A particle in a polyiamond of 22 triangles

·· ·· ·· ·· ▲A ·· ▲B ·· ··
·· ·· ·· ▲C ▼D ▲E ▼F ·· ··
▲G ·· ▲H ▼I ▲J ▼K ▲L ▼M ▲N
▼O ▲P ▼Q ▲R ▼S ·· ▼T ▲U ··
·· ·· ·· ▼V ·· ·· ·· ·· ··

These equilateral triangles of side 1 are joined along their common edges. Bound the lowest eigenvalue λ₁ of the continuum −∇² with hard walls. Where is the particle?

Bounds are rounded outwards (lower ones down, upper ones up), and the tabulated levels μ are rounded down. Gaps come from the printed bounds.

The area is 11√3/2, so Faber–Krahn gives λ₁ ≥ 1.907. Along the three lattice directions, chord lengths ℓ are at most (4, 4, 4) in K; (4, 4, 2) in D, E, H, I, J and L; (4, 3, 2) in P, Q, R and S. Each chord costs at least π²/ℓ², |∇ψ|² is 2/3 of the three squared derivatives' sum, and no triangle, listed or not, has a smaller Σ1/ℓ² than the first, so λ₁ ≥ (2π²/3)(1/16 + 1/16 + 1/16) ≥ 1.233.

Crouzeix–Raviart functions are linear on each triangle and match only at edge midpoints. Their lowest level μ obeys μu = 16u − 4s, where s sums u over the other edges of an edge's two triangles. By Collatz–Wielandt, the largest s/u for any positive u on the 23 inner edges bounds μ from below:

edge | u | s | s/u ≤
AD | 34 | 46 + 66 = 112 | 3.295
BF | 16 | 51 | 3.188
CD | 46 | 34 + 52 + 66 = 152 | 3.305
CI | 52 | 46 + 49 + 77 = 172 | 3.308
DE | 66 | 34 + 46 + 51 + 87 = 218 | 3.304
EF | 51 | 16 + 66 + 87 = 169 | 3.314
EK | 87 | 66 + 51 + 92 + 78 = 287 | 3.299
GO | 3 | 8 | 2.667
HI | 49 | 52 + 33 + 77 = 162 | 3.307
HQ | 33 | 49 + 23 + 35 = 107 | 3.243
IJ | 77 | 52 + 49 + 92 + 62 = 255 | 3.312
JK | 92 | 87 + 77 + 62 + 78 = 304 | 3.305
JS | 62 | 77 + 92 + 36 = 205 | 3.307
KL | 78 | 87 + 92 + 39 + 39 = 257 | 3.295
LM | 39 | 78 + 39 + 12 = 129 | 3.308
LT | 39 | 78 + 39 + 12 = 129 | 3.308
MN | 12 | 39 | 3.250
OP | 8 | 3 + 23 = 26 | 3.250
PQ | 23 | 33 + 8 + 35 = 76 | 3.305
QR | 35 | 33 + 23 + 36 + 22 = 114 | 3.258
RS | 36 | 62 + 35 + 22 = 119 | 3.306
RV | 22 | 35 + 36 = 71 | 3.228
TU | 12 | 39 | 3.250

So μ ≥ 16 − 4×169/51 = 140/51, from EF. Liu's bound 1/λ₁ ≤ 1/μ + (0.1893h)² allows for what such functions miss on triangles of side h. With h = 1 it gives λ₁ ≥ 2.499. From above, take a continuous piecewise linear ψ with these values on the lattice with h = 1/2, where dots lie on the wall:

                     ·       ·
                   ·   ·   ·   ·
                 ·   5   ·   1   ·
               ·  10  11   5   ·
     ·       ·  13  18  12   ·   ·   ·
   ·   ·   ·  12  19  15   7   2   0   ·
 ·   0   ·   9  16  13   ·   2   ·   ·   ·
   ·   1   4   9   9   ·   ·   0   ·
     ·   ·   ·   4   ·       ·   ·   ·
               ·   ·
                 ·

With Σψ² = 2397 and Σψψ′ = 5467 over neighbouring pairs, λ₁ ≤ 32(7191 − 5467)/(7191 + 5467) ≤ 4.359. On finer meshes, the same two methods give:

h | edges | μ | lower | upper | gap/upper | time
1/2 | 112 | 3.405 | 3.304 | 4.349 | 24% | 10 ms
1/4 | 488 | 3.640 | 3.610 | 3.984 | 9.4% | 20 ms
1/8 | 2032 | 3.731 | 3.723 | 3.866 | 3.7% | 50 ms
1/16 | 8288 | 3.767 | 3.765 | 3.823 | 1.5% | 0.4 s (also bounding λ₂ to λ₅)

Given λ₂ ≥ 6.48 from the last mesh, Lehmann–Goerisch with 2665 quartic functions narrows this to 3.79385 ≤ λ₁ ≤ 3.79416.

From the largest down, the probabilities in the best trial state, and in brackets those of the Crouzeix–Raviart eigenvector at h = 1 (both uncertified), are J 20.5% (16.6%), I 17.2% (10.0%), K 13.7% (20.1%), E 10.0% (13.2%), D 7.5% (7.0%), C 6.5% (4.4%), S 5.6% (4.6%), H 5.1% (3.0%), Q 4.9% (2.3%), R 4.8% (2.5%), L 2.2% (8.3%), F 0.7% (2.6%) and the other ten together 1.3% (5.4%).